Ising model on the ruby lattice, with J₁, J₂, W₁, W₂ and h

The infinite ruby lattice has sites (−1,−1), (2,−1), (1,1), (3,1), (−1,2), (1,3), repeated with periods (5,0) and (0,5), with metric R² = x² + xy + y². Each site has a spin σ = ±1, and H = Σ J σᵢσⱼ + Σ W σᵢσⱼσₖ − Σ h σᵢ, counting each pair once, with couplings labelled by symmetry class. W₁ acts on every image of the equilateral triangle (1,1), (3,1), (1,3) (1/3 per site). W₂ acts on every image of the right triangle (2,−1), (1,1), (3,1) (2 per site).

class | R² | example | pairs per site
1 | 3 | (2,−1) to (1,1) | 1
2 | 4 | (1,1) to (3,1) | 1

Bound the ground-state energy per site, E₀, for (J₁, J₂, W₁, W₂, h) = (−4, 3, −1, 1, 2), (−4, 3, 1, 1, 5) and (10, 2, −5, 1, 7).

With spatial averages M = ⟨σ⟩, C = ⟨σᵢσⱼ⟩ and T = ⟨σᵢσⱼσₖ⟩, the energy per site is E = J₁C₁ + J₂C₂ + (1/3)W₁T₁ + 2W₂T₂ − hM. An inequality that holds in every state of a small cluster can be averaged over all the cluster's symmetry images. That makes it a linear constraint on these moments in any configuration, periodic or not. Below, a, b, c, … are the values on a cluster's sites, in order, and brackets give the classes of their pairs. Each step adds a constraint that the last optimum violates, and minimizes E again. The steps were picked from a wider search, with the final certificate known.

For (−4, 3, −1, 1, 2), E = −2M − 4C₁ + 3C₂ − (1/3)T₁ + 2T₂. Term by term, E ≥ −34/3 at the moments (M, C₁, C₂, T₁, T₂) = (1, 1, −1, 1, −1).
On the pair a (1,1), b (3,1) [in class 2], L₁ = ⟨(1−a)(1−b)⟩ = 1 − 2M + C₂ ≥ 0. It was −2 at the last optimum; now linear programming gives E ≥ −28/3 at (0, 1, −1, 1, −1).
On the equilateral triangle a (1,1), b (3,1), c (1,3) [all pairs in class 2], ⟨(a+b+c)²⟩ = 3 + 6C₂ ≥ 1, as the sum is odd, so L₂ = 1 + 3C₂ ≥ 0. It was −2; now E ≥ −8 at (1/3, 1, −1/3, 1, −1).
On (2,−1), (1,1), (3,1) [ab in class 1; abc in T₂], ⟨(1−a)(1+b)(1−c) + (1+a)(1−b)(1−c)⟩ = 2 − 2M − 2C₁ + 2T₂, so L₃ = 1 − M − C₁ + T₂ ≥ 0. It was −4/3; now E ≥ −16/3 at (1/3, 1, −1/3, 1, 1/3).
The certificate is E + 16/3 = L₂ + 2L₃ + 2(1 − C₁) + (1/3)(1 − T₁), in which no term is negative. From above, a search of periodic cells suggests σ = +1 only where x − y ≡ 0 mod 3 (18-site cell). Per cell 0 of 18 and 12 of 18 pairs are antiparallel, and the moments are (−1/3, 1, −1/3, 1, −1/3), so E₀ = −16/3.
Relative to the ordering energy (a uniformly random configuration’s energy minus this one’s), 16/3, the gap went 113%, 75%, 50%, 0, and dropping one constraint reopens it to 38% (L₂) or 50% (L₃). The simpler choice of σ = −1 only at (−1,−3), (1,1), (2,4), with periods (5,0), (−5,10) (12-site cell) has moments (1/2, 0, 0, −1/2, −1/2), so the certificate's nonzero terms are L₂ = 1, 1 − C₁ = 1 and 1 − T₁ = 3/2, and it lies 1 + 2·1 + (1/3)·(3/2) = 7/2 above the lower bound.

For (−4, 3, 1, 1, 5), E = −5M − 4C₁ + 3C₂ + (1/3)T₁ + 2T₂. With L₁ to L₃, E ≥ −19/3 at (1/3, 1, −1/3, −1, 1/3).
The certificate is E + 19/3 = (3/2)L₁ + (1/2)L₂ + 2L₃ + 2(1 − C₁) + (1/3)(1 + T₁). Take σ = −1 only where x − y ≡ 0 mod 3 (18-site cell). Per cell 0 of 18 and 12 of 18 pairs are antiparallel, which matches the optimum, so E₀ = −19/3.
Relative to the ordering energy, 19/3, dropping one constraint reopens the gap to 32% (L₁), 16% (L₂) or 42% (L₃). For general couplings the multipliers are (h − 2W₂)/2 on L₁, (2J₂ + 2W₂ − h)/6 on L₂, 2W₂ on L₃, −J₁ − 2W₂ on (1 − C₁) and W₁/3 on (1 + T₁). Varying h alone, the proof holds for 2 ≤ h ≤ 8.

For (10, 2, −5, 1, 7), E = −7M + 10C₁ + 2C₂ − (5/3)T₁ + 2T₂. With L₁ to L₃, E ≥ −56/3 at (1, −1, 1, 1, −1).
On (2,−1), (1,1) [in class 1], L₄ = ⟨(1−a)(1−b)⟩ = 1 − 2M + C₁ ≥ 0. It was −2; now E ≥ −43/3 at (0, −1, −1/3, 1, −1).
On the sites of L₃, ⟨(1−a)(1−b)(1+c) + (1+a)(1+b)(1+c)⟩ = 2 + 2M + 2C₁ + 2T₂, so L₅ = 1 + M + C₁ + T₂ ≥ 0. It was −1; now E ≥ −37/3 at (0, −1, −1/3, 1, 0).
On (1,1), (3,1), (1,3) [all pairs in class 2; abc in T₁], L₆ = ⟨(1−a)(1−b)(1−c)⟩ = 1 − 3M + 3C₂ − T₁ ≥ 0. It was −1; now E ≥ −35/3 at (0, −1, 0, 1, 0).
On a (1,−4), b (3,−4), c (−1,−3), d (4,−3), e (1,−2), f (−3,−1), g (−1,−1), k (2,−1), l (4,−1), m (−4,1), o (−2,1), p (1,1), r (3,1), s (−1,2), t (−4,3), u (1,3), v (−3,4), w (−1,4), add these lines, whose means follow the arrows:
  −(a + b + c + d + f + l + m + r + t + u + v + w) → −12M
  2(ac + bd + fm + lr + tv + uw) + eg + ek + go + kp + os + ps → 18C₁
  −2(abe + cfg + dkl + mot + pru + svw) → −12T₁
  −(aeg + bek + ceg + dek + fgo + gmo + klp + kpr + ost + osv + psu + psw) → −12T₂
Over 2¹⁸ states the least sum is −26, so L₇ = 13 − 6M + 9C₁ − 6T₁ − 6T₂ ≥ 0. It was −2; now E ≥ −34/3 at (0, −1, −1/9, 2/3, 0).
The certificate is E + 34/3 = (7/2)L₄ + 3L₅ + (2/3)L₆ + (1/6)L₇ + 2(1 + C₁). Take σ = −1 only where 10x + y ≡ 1, 2, 3, 4, 6, 7, 13, 16, 19, 22, 28, 29 mod 30 (36-site cell). Per cell 36 of 36 and 20 of 36 pairs are antiparallel, which matches the optimum, so E₀ = −34/3.
Relative to the ordering energy, 34/3, the gap went 65%, 26%, 8.8%, 2.9%, 0, and dropping one constraint reopens it to 60% (L₄), 21% (L₅), 4.7% (L₆) or 2.9% (L₇). As M = −(1/2)L₄ + (1/2)(1 + C₁), any configuration within ε of E₀ has −(1/7)ε ≤ M ≤ (1/4)ε.

The searches whose results were kept took 1 s.